Weighted clusters for the spin-1/2 Heisenberg model on a modulated ruby lattice, J = (0.6, 0.4, 1)

Spins 1/2 sit on an infinite ruby lattice with a periodic pattern of couplings. Its 2D cell has six sites (A1 to A3, B1 to B3), and B2(0,−1) is B2 shifted by (0,−1) cells. Each cell's twelve bonds form three symmetry classes:
class 1, J₁ = 0.6: A1–A2, A1–A3, A2–A3 (making triangles)
class 2, J₂ = 0.4: B1–B2, B1–B3, B2–B3 (making triangles)
class 3, J₃ = 1: A1–B1, A1–B2(0,−1), A2–B2(−1,0), A2–B3, A3–B1(−1,0), A3–B3(0,−1) (making hexagons)
H = Σ J Sᵢ·Sⱼ counts each bond once, with ħ = 1. Bound the ground-state energy per site, e.

Bounds are rounded outwards (lower ones down, upper ones up). Unless stated otherwise, gaps and percentages come from the printed numbers.

Let c₁, c₂, c₃ be the means of ⟨S·S⟩ over each class. Then e = 0.3 c₁ + 0.2 c₂ + c₃. Adding angular momenta shows c₁ + 2c₃ ≥ −5/4 on a three-arm star (A1, A2, B1, B2(0,−1)) and c₂ + 2c₃ ≥ −5/4 on a three-arm star (B1, A1, B2, A3(1,0)). Multiplying by 0.3 and 0.2 and summing gives e ≥ −0.6250.

Any state bounds e from above. These repeat a unit along the given cell vectors, perhaps with commuting or disjoint gates on top, so that interval arithmetic can evaluate them on the infinite lattice.
optimized unit | repeated by | e ≤
18 unentangled spins | (1,1) (1,−2) | −0.3125 + 10⁻⁶
18 spins with 36 commuting gates exp(−iθSᶻSᶻ), one a bond, in local axes | (1,1) (1,−2) | −0.4487
one 12-site cluster | (1,0) (1,−2) | −0.4733
two 12-site clusters joined by eight 3-site gates | (2,−2) (1,1) | −0.4755

For Anderson's cluster bound, spread one cell's total couplings, 1.8 for c₁, 1.2 for c₂ and 6 for c₃, over the matching terms in a cluster, to make an operator W. Averaged over its symmetry copies, ⟨W⟩ = 6e in the ground state, so e ≥ λ/6 for its lowest eigenvalue λ. The weights can be tuned, and other terms added with weights that cancel over equivalent places, since neither changes that average. These are five of 46 clusters tried with tuned weights, each the best trade-off of bound and simplicity in its size range, except IV, picked as a weaker contrast:
I, a class-3 bond with four of its six neighbours: A1, B1, B3, A2, A3, A3(1,0)
II, a class-3 bond with its six neighbours: A1, B1, B3, A2, B2, A3, B2(0,−1), A3(1,0)
III, B1 with its four neighbours and six further sites: B1, B2, B3, A1, A3(1,0), A2, A2(1,0), A3, A1(1,0), B2(0,−1), B3(1,−1)
IV, a class-2 triangle with its six neighbours and three further sites: B1, B2, B3, A1, A2, A1(0,1), A2(1,0), A3(1,0), A3(0,1), A3, A1(1,0), A2(0,1)
V, B1 with its four neighbours and eight further sites: B1, B2, B3, A1, A3(1,0), A2, A2(1,0), A3, A1(1,0), A1(0,1), A3(0,1), B2(0,−1), B3(1,−1)

The table has certified lower bounds on e, with the number of free weights in brackets. The gap is from a row's best bound to the best trial state's energy, relative to that energy's magnitude, 0.4755.
cluster | sites | bonds by class | equal weights | tuned weights | added pair terms | added four-site terms | gap | seconds
I | 6 | 3+1+3 | −0.6526 | −0.5859 (4) | −0.5802 (6) | −0.5749 (12) | 21% | 0.1
II | 8 | 3+3+4 | −0.6305 | −0.5496 (7) | −0.5447 (14) | −0.5434 (46) | 14% | 0.3
III | 11 | 6+3+6 | −0.5989 | −0.5228 (5) | −0.5150 (12) | −0.5133 (52) | 7.9% | 2
IV | 12 | 9+3+6 | −0.5618 | −0.5609 (1) | none free | none free | 18% | 0.4
V | 13 | 7+3+8 | −0.5563 | −0.5168 (7) | −0.5094 (22) | not run | 7.1% | 2
On V, tuned weights close 49% of the gap from −0.5563 and added pair terms 9.2%. The 11 sites of III beat the 12 of IV by 0.0476.

Number the sites of V from 1 to 13. Each row's terms share its weight evenly.
for | terms | equal weight | mean in a ground state of that W | tuned weight
c₁ | 4–6, 5–7 | 18/35 | −0.038 | 0.76
c₁ | 4–8, 5–9 | 18/35 | −0.003 | 0.76
c₁ | 6–8, 7–9 | 18/35 | −0.554 | 0.29
c₁ | 10–11 | 9/35 | −0.244 | −0.01
c₂ | 1–2, 1–3 | 0.8 | −0.090 | 0.93
c₂ | 2–3 | 0.4 | −0.142 | 0.27
c₃ | 1–4, 1–5 | 1.5 | −0.370 | 3.62
c₃ | 2–7, 3–6 | 1.5 | −0.405 | 0.35
c₃ | 2–10, 3–11 | 1.5 | −0.534 | 0.34
c₃ | 4–12, 5–13 | 1.5 | −0.585 | 1.69
Equal weights let c₃ be −0.585 on 4–12 but −0.370 on the equivalent 1–4. Tuning gives these two terms the weights 0.85 and 1.8, and both means become −0.448 in a mixture of the tuned W's lowest states. For total Sᶻ = 1/2, 3/2, 5/2, 7/2, 9/2, W's lowest levels are −3.1010, −3.1010, −3.0991, −2.8799, −2.3335, and no other sector goes below the least of them. With these rounded weights, interval Cholesky factorization proves W ≥ −3.1011, so e ≥ −0.5169. The table's −0.5168 comes from a separate certificate, with the weights tuned to seven decimals.

That optimum still tells apart operators that the lattice makes equivalent. Added terms equalize the sets (a), (b) and (c) in turn, each the best of up to four tried, using six of the 15 further free weights.
set | added terms | mean just before its turn | weight
(a) | S·S on 1–8, 1–9 | 0.094 | −0.2
(a) | S·S on 2–9, 3–8 | 0.052 | −0.24
(a) | S·S on 6–12, 7–13 | 0.127 | 0.44
(b) | S·S on 1–6, 1–7 | 0.105 | −0.17
(b) | S·S on 2–5, 3–4 | 0.103 | −0.28
(b) | S·S on 2–11, 3–10 | 0.109 | 0.03
(b) | S·S on 8–12, 9–13 | 0.167 | 0.42
(c) | S·S on 4–5 | 0.205 | −0.34
(c) | S·S on 6–11, 7–10 | 0.242 | 0.34
The ten earlier weights are now 0.77, 0.92, 0.1, 0.01, 0.89, 0.31, 3.32, 0.45, 0.5, 1.73. With this rounding, W ≥ −3.0619, so e ≥ −0.5104, a gain of 0.0065. With unrounded weights, the three steps bring 25%, 56% and 20% of the gain (101% in all, owing to rounding). The table's −0.5094 comes from a separate certificate, with all 22 free weights tuned to seven decimals.

The best lower bound is the table's entry for V with added pair terms, whose certificate isn't printed. So −0.5094 ≤ e ≤ −0.4755, which is 0.1630 to 0.1969 below the unentangled state's −0.3125. Diagonalizing 18 sites with periods (1,1) (1,−2) gives an uncertified −0.5059.
uncertified mean | optimum of cluster V | best trial state | difference × coefficient in e
c₁ | −0.1321 | −0.0654 | 0.0200
c₂ | −0.1302 | −0.0558 | 0.0149
c₃ | −0.4437 | −0.4448 | −0.0011
The last column adds up to 0.0338, which differs from cluster V's gap of 0.0339 owing to rounding.

Retuning cluster V, without added terms, at other values of J₁ gives these bounds, beside its uncertified means:
J₁ | e ≥ | c₁ | c₂ | c₃
0 | −0.4851 | −0.06 | −0.11 | −0.46
0.2 | −0.4929 | −0.09 | −0.12 | −0.46
0.4 | −0.5037 | −0.12 | −0.12 | −0.45
0.8 | −0.5318 | −0.16 | −0.14 | −0.44
1 | −0.5482 | −0.17 | −0.14 | −0.43
1.4 | −0.5844 | −0.19 | −0.15 | −0.42
Used as a trial state at another J₁, the original ground state has energy e + (0.5 c₁)(J₁ − 0.6), which can't be below that row's bound. Since e ≤ −0.4755, J₁ = 1.4 gives c₁ ≥ (−0.5844 + 0.4755)/0.4 ≥ −0.273 and J₁ = 0 gives c₁ ≤ (−0.4851 + 0.4755)/(−0.3) ≤ 0.032.